Lowest level of an undecomino with free and attractive walls

· · A B · ·
· C D E · ·
F G H I J K

In the union of these 11 unit squares, a particle has the energy ∫|∇ψ|² + ∮αψ², so that ∂ψ/∂n + αψ = 0 on the boundary. Here α = −0.5 along the top of F and the right of K; and α = 0 (free, or Neumann) on every other wall. Bound the lowest eigenvalue λ, in the continuum. Where is the coarse lower bound's slack?

Bounds are rounded outwards (lower ones down, upper ones up). Gaps come from the printed bounds.

A constant ψ gives λ ≤ (−0.5×2)/11 = −1/11. Along a straight run of squares, the energy per unit probability is at least the lowest level of an interval with the same length and end coefficients.

direction | runs | length | α at the ends | level ≥
along x | AB | 2 | 0, 0 | 0
along x | CDE | 3 | 0, 0 | 0
along x | FGHIJK | 6 | −0.5, 0 | −0.2525
along y | ADH, BEI | 3 | 0, 0 | 0
along y | CG | 2 | 0, 0 | 0
along y | F | 1 | −0.5, 0 | −0.5956
along y | J, K | 1 | 0, 0 | 0

No square's two runs are cheaper than F's, so slicing gives λ ≥ −0.8481.

From above, try a piecewise bilinear ψ with these corner values:

 ·  ·  3  3  3  ·  ·
 ·  3  3  3  3  ·  ·
 5  4  3  4  6 12 20
 4  4  3  4  7 12 20

Summed over A to K, ∫|∇ψ|² = (0 + 0 + 4 + 4 + 34 + 4 + 6 + 6 + 40 + 184 + 384)/6 = 111 and ∫ψ² = (324 + 324 + 382 + 382 + 592 + 652 + 444 + 444 + 1012 + 3172 + 9408)/36 = 476. The integral of ψ² is 1261/3 where α = −0.5. So λ ≤ −5/24 ≤ −0.2083.

Hersch's method gives each shared edge its own number p, and adds p∫ψ² over that edge to the energy on one side and −p∫ψ² on the other, which changes nothing in total. Each square then separates into intervals with these Robin coefficients at their ends (α at walls), and λ is at least the lowest square's level. The table gives each interval's two coefficients and its ground state, with rounded constants and coordinates measured within the square, and adds up the exact levels, each rounded down.

square | x ends: ground state | y ends: ground state | level ≥
A | (0, −0.022): cosh(0.149x) | (−0.191, 0): cosh(0.451(1−y)) | −0.0222 − 0.2039 = −0.2261
B | (0.022, 0): cos(0.148(1−x)) | (−0.229, 0): cosh(0.498(1−y)) | 0.0218 − 0.2476 = −0.2258
C | (0, 0.053): cos(0.228x) | (−0.255, 0): cosh(0.527(1−y)) | 0.0520 − 0.2783 = −0.2263
D | (−0.053, −0.186): cosh(0.499x − 0.11) | (−0.141, 0.191): cos(0.151y + 0.75) | −0.2487 + 0.0226 = −0.2261
E | (0.186, 0): cos(0.418(1−x)) | (−0.485, 0.229): cosh(0.633(1−y) + 0.38) | 0.1750 − 0.4004 = −0.2254
F | (0, 0.422): cos(0.607x) | (0, −0.5): cosh(0.772y) | 0.3688 − 0.5956 = −0.2268
G | (−0.422, 0.033): cosh(0.679(1−x) + 0.049) | (0, 0.255): cos(0.484y) | −0.4610 + 0.2347 = −0.2263
H | (−0.033, −0.298): cosh(0.600x − 0.055) | (0, 0.141): cos(0.367y) | −0.3600 + 0.1346 = −0.2254
I | (0.298, −0.666): cosh(0.801x + 0.39) | (0, 0.485): cos(0.645y) | −0.6421 + 0.4158 = −0.2263
J | (0.666, −0.541): sinh(0.475x + 0.89) | (0, 0): 1 | −0.2261
K | (0.541, −0.5): sinh(0.476x + 1.4) | (0, 0): 1 | −0.2265

Hence λ ≥ −0.2268, set by F. Subdividing tightens this. Each row below uses the optimal p on its grid for the lower bound, and Rayleigh–Ritz with piecewise biquadratic functions for the upper one. Graded parts grow as 1:3:5:… from both ends.

parts per side | numbers p | functions | lower | upper | gap/(−upper) | time
1 | 13 | 63 | −0.2263 | −0.2208 | 2.5% | 7 ms
2 equal | 70 | 213 | −0.2240 | −0.2215 | 1.1% | 20 ms
4 graded | 316 | 777 | −0.22259 | −0.22190 | 0.31% | 40 ms
8 graded | 1336 | 2961 | −0.22216 | −0.22197 | 0.086% | 0.1 s
16 graded | 5488 | 11553 | −0.222036 | −0.221989 | 0.021% | 0.6 s

With undivided squares, the best p makes all 11 levels equal, and their Lagrange multipliers act as probabilities. On the best trial state the 11 inequalities have a total slack of −0.221989 − (−0.2263) ≈ 0.0043. The shares, uncertified, are:

square | multiplier | trial probability | slack
K | 54.3% | 54.9% | 0.2%
J | 18.4% | 18.3% | 17.9%
I | 5.6% | 5.6% | 14.8%
F | 5.5% | 4.7% | 15.1%
E | 2.7% | 3.0% | 29.7%
G | 3.1% | 2.9% | 13.0%
H | 2.8% | 2.8% | 0.8%
C | 2.2% | 2.2% | 6.7%
D | 2.2% | 2.2% | 1.2%
B | 1.6% | 1.8% | 0.4%
A | 1.6% | 1.6% | 0.2%